Enclosing the natural occupation numbers of NH₂CHCHCHS

C₃H₅NS is the planar all-trans zigzag NH₂–CH–CH–CH–S, numbered 1 to 5 in that order. Its chain bonds lie in the yz plane at ±30° to +y, with the even atoms towards +z, and all its angles are 120°. It has N1–C2 = 1.36, C2–C3 = 1.38, C3–C4 = 1.43, C4–S5 = 1.66, N–H = 1.01 and C–H = 1.09 Å. Ĥ is the Coulomb Hamiltonian of 6 π electrons (40 more are frozen) in 5 orbitals: π₁² π₂² π₃² of Hartree–Fock (RHF) in cc-pVDZ, and the 2 virtual π combinations closest to the STO-3G space. Its rounded integrals define a finite-basis problem, not the continuum one. Energies are in mEh, with totals counted from E(RHF) = −568.471 Eh. The Fock levels are π₁ −539 (57% on N1), π₂ −418 (34% on C4), π₃ −289 (45% on S5), π₄ 146 (38% on C4) and π₅ 340 (40% on C3). Percentages are uncertified weights of orbitals on atoms and, below, of vectors in excitations i → a of the RHF determinant (only the largest are listed).

ψ is the lowest of 50 ¹A′ states (in Cs), and n₁ ≥ … ≥ n₅ are the eigenvalues of its spin-summed one-electron density matrix. Given sharp floors L under its energy and β under the next level, bound them from the energies E and occupations of trial states φ: the normalized Møller–Plesset wavefunctions through a given order. Bounds are rounded outwards. Widths are taken from the printed bounds; other table entries, intermediate steps and diagnostics use unrounded values.

As an exception, sums of occupations come from their rounded bounds. The margin (±) from Weyl's inequality is rounded up.

The second ¹A′ level (84% π₃ → π₄), rounded down, is β = 202. A verified Cholesky factorization of Ĥ − β plus a rank-one term proves that only ψ lies below it (this step needs the whole matrix, and is not timed below). A converged Temple bound gives L ≈ −38.046. By Eckart, the angle between φ and ψ has sin²θ ≤ (E − L)/(β − L). Half of any orbital's occupation is a probability, sin²α, and no measurement separates two states by more than their angle, so α moves by at most θ. By min–max this holds for each n_k.

Order 2 lies 2.1506 above L, so θ ≤ arcsin √(2.1506/240.046) ≈ 0.09480. Its n₄ = 0.0447 has α = 0.1500, so ψ's lies between 2 sin²(0.1500 − θ) and 2 sin²(0.1500 + θ), in [0.006, 0.118]. Its n₃ = 1.9624 has α = 1.4333, so ψ's lies between 2 sin²(1.4333 − θ) and 2 sin²(1.4333 + θ), in [1.894, 1.997]. Weyl's inequality with the trace distance gives only n₄ = 0.0447 ± 0.190, which does not even prove it positive. The last column divides by the uncertified true n₄ = 0.0708.
φ | dimension | ms to find φ | E − L | θ ≤ | true θ (uncertified) | n₃ of φ | of ψ | n₄ of φ | of ψ | width/n₄
RHF | 1 | <0.1 | 38.0 | 0.410 | 0.25 | 2 | [1.683, 2] | 0 | [0, 0.317] | 4.5
order 1 | 28 | 0.2 | 7.42 | 0.177 | 0.13 | 1.9798 | [1.849, 2] | 0.0250 | [0, 0.163] | 2.3
order 2 | 50 | 0.3 | 2.15 | 0.0948 | 0.077 | 1.9624 | [1.894, 1.997] | 0.0447 | [0.006, 0.118] | 1.6
order 3 | 50 | 0.3 | 0.679 | 0.0533 | 0.044 | 1.9517 | [1.913, 1.979] | 0.0558 | [0.026, 0.097] | 1.0
order 4 | 50 | 0.4 | 0.214 | 0.0299 | 0.025 | 1.9450 | [1.923, 1.963] | 0.0623 | [0.043, 0.085] | 0.59
order 6 | 50 | 0.6 | 0.0196 | 0.00903 | 0.0072 | 1.9386 | [1.932, 1.945] | 0.0682 | [0.061, 0.075] | 0.20
order 8 | 50 | 0.7 | 0.00149 | 0.00250 | 0.0019 | 1.9366 | [1.9348, 1.9384] | 0.0701 | [0.0682, 0.0720] | 0.054

With order 8's θ ≤ 0.00250:
occupation | φ's natural orbital | in φ | α | in ψ
n₁ | 76% π₁ | 1.9954 | 1.5231 | [1.99495, 1.99591]
n₂ | 70% π₂ | 1.9586 | 1.4264 | [1.9571, 1.9600]
n₃ | 82% π₃ | 1.9366 | 1.3918 | [1.9348, 1.9384]
n₄ | 99% π₄ | 0.0701 | 0.1883 | [0.0682, 0.0720]
n₅ | 99% π₅ | 0.0393 | 0.1406 | [0.0379, 0.0407]

The weak occupations, from n₄ on, add up to [0.1061, 0.1127], while 6 less the others gives [0.1056, 0.1132]. Between 0.02 and 1.98, a common rule for choosing active orbitals, lie n₂ to n₅, and provably no others. Lowering L by 0.1 would widen n₄ to [0.055, 0.087], by 1 to [0.030, 0.126] and by 10 to [0, 0.289].

Varying C4–S5, with new orbitals, order 8 gives:
C4–S5 | E − L | β − L | θ ≤ | n₃ of φ | of ψ | n₄ of φ | of ψ
1.50 Å | 0.000604 | 275 | 0.00149 | 1.9398 (π₃) | [1.9387, 1.9408] | 0.0643 (π₄) | [0.0632, 0.0654]
1.66 Å | 0.00149 | 240 | 0.00250 | 1.9366 (π₃) | [1.9348, 1.9384] | 0.0701 (π₄) | [0.0682, 0.0720]
1.80 Å | 0.00316 | 206 | 0.00392 | 1.9413 (π₃) | [1.9386, 1.9440] | 0.0685 (π₄) | [0.0657, 0.0715]
2.00 Å | 0.00448 | 169 | 0.00515 | 1.9595 (π₂) | [1.9565, 1.9624] | 0.0501 (π₄) | [0.0469, 0.0534]